Relaxation rate of a kinetically constrained three-state chain

In equilibrium the sites of an infinite chain independently hold 0, 1 or 2, with probabilities 1/2, 1/4 and 1/4. Site i is redrawn at rate 1 in the surroundings 0·1, 0·2, 1·0, 1·1, 2·1, 2·2 (the dot is site i), and is frozen otherwise. Bound the generator's gap Δ.

All bounds are rounded outwards (lower ones down, upper ones up). The percentage width comes from the printed bounds.

Minus the generator is H = Σhᵢ, where hᵢ = g(1 − average over site i), and the rate g depends on the context, which is written with a dot for that site. A site with 1 on its right is always mobile, so that string can spread to free any site, and only constants are invariant.

On 2 free sites (in parentheses) between fixed ones, the slowest blocks of H are
0(01,02,10,11,12,21,22)0 (and 1 more with this spectrum): [[2,0,0,−1,0,−1,0], [0,2,0,0,−1,0,−1], [0,0,2,−1,−1,0,0], [−2,0,−2,6,−1,−1,0], [0,−2,−2,−1,6,0,−1], [−2,0,0,−1,0,3,0], [0,−2,0,0,−1,0,3]]/4, characteristic polynomial x(x − 1)²(8x² − 16x + 5)(4x² − 8x + 1), eigenvalues 0, (2 − √3)/2, (4 − √6)/4, 1 (×2), (4 + √6)/4, …
1(00,01,10,11,12,20,21)0: [[2,0,−1,0,0,−1,0], [0,2,0,−1,0,0,−1], [−2,0,5,−1,−1,−1,0], [0,−2,−2,6,−1,0,−1], [0,0,−2,−1,3,0,0], [−2,0,−1,0,0,3,0], [0,−2,0,−1,0,0,3]]/4, characteristic polynomial x(x − 1)²(16x² − 32x + 13)(4x² − 8x + 1), eigenvalues 0, (2 − √3)/2, (4 − √3)/4, 1 (×2), (4 + √3)/4, …

Upper bounds. A test function Σₓe^(ikx)uₓ gives Δ ≤ f/S, its Dirichlet form over its variance, per site. Below, [w] is 1 where the string w occurs and 0 elsewhere. For u = [000] at k = 0, f sums probability × rate × |change|² over one direction of each move that contributes: 00(1→0)1 1/64 × 1/2 × 1; 00(1→0)2 1/64 × 1/2 × 1; 00(2→0)1 1/64 × 1/2 × 1; 00(2→0)2 1/64 × 1/2 × 1; 1(1→0)00 1/64 × 1/2 × 1; 1(2→0)00 1/64 × 1/2 × 1. S is the Fourier sum of the covariances at all distances. The best few distinct bounds from each length of string, with k the best multiple of π/2 or π/3 for each u:
u | mean | covariance at distance 0, 1, … | k | S | f | Δ ≤
[0] | 1/2 | 1/4 | 0 | 1/4 | 9/64 | 9/16
[00] | 1/4 | 3/16, 1/16 | 0 | 5/16 | 3/32 | 3/10
[20] | 1/8 | 7/64, −1/64 | π | 9/64 | 7/128 | 7/18
[000] | 1/8 | 7/64, 3/64, 1/64 | 0 | 15/64 | 3/64 | 1/5
[200] | 1/16 | 15/256, −1/256, −1/256 | π/2 | 17/256 | 7/256 | 7/17
Optimizing u on 1, 2, 3, 4, 5 sites (2, 6, 18, 54, 162 parameters, 0.09 s) gives Δ ≤ 9/16, 0.217, 0.136, 0.108, 0.0894 at k = 0.

Lower bounds. Let εₘ be the least nonzero level of m consecutive terms with the worst fixed boundary. Terms more than 1 apart commute, so their products are ≥ 0, and ‖h‖ ≤ 1. Squaring the block and adding its translates, as Knabe did, then gives Δ ≥ (mεₘ − 1)/(m − 1), which no length below makes positive. More flexibly, a semidefinite program makes Σᵢⱼhᵢhⱼ/(m − |i − j|) − γΣhᵢ/m + Y⊗1 − 1⊗Y ≥ 0 on the block, where Y acts on the excited states of m − 1 terms, within each class of strings that they connect. Over all translates Y cancels and only distant products are missing, so H² ≥ γH and Δ ≥ γ.
m | largest matrix | εₘ ≥ | that boundary | unknowns in Y | γ | seconds
2 | 9 | 0.1339 | 0…0 | 18 | fails (≈ −0.39) | 0.02
3 | 27 | 0.0555 | 1…0 | 255 | fails (≈ −0.069) | 0.07
4 | 81 | 0.0359 | 1…0 | 2934 | 0.00688 | 6
5 | 243 | 0.0267 | 1…0 | – | not run | 0.2

What mattered at m = 4. Each version of that inequality is limited by a worst block state (uncertified), whose products at distance 0, 1, … add up to about the best γ, in units of its energy. With Y = 0 it has 14, 39, 35, 12% of its energy on successive terms, whereas Y forces equal shares.
version | % of its energy in the leading contexts | products by distance | γ
Y = 0 | 1·0: 70, 1·1: 12, 0·2: 6, 0·1: 6, the rest: 6 | 1.000, −1.339, 0.098, 0.002 | none
no products beyond distance 1 | 1·0: 65, 0·1: 12, 1·1: 9, 2·1: 6, the rest: 8 | 1.000, −1.193 | none
full | 1·0: 72, 0·1: 12, 1·1: 6, 2·1: 5, the rest: 5 | 1.0000, −1.1173, 0.1211, 0.0031 | 0.00688

So 0.00688 ≤ Δ ≤ 0.0894, a width of 92% of the upper bound.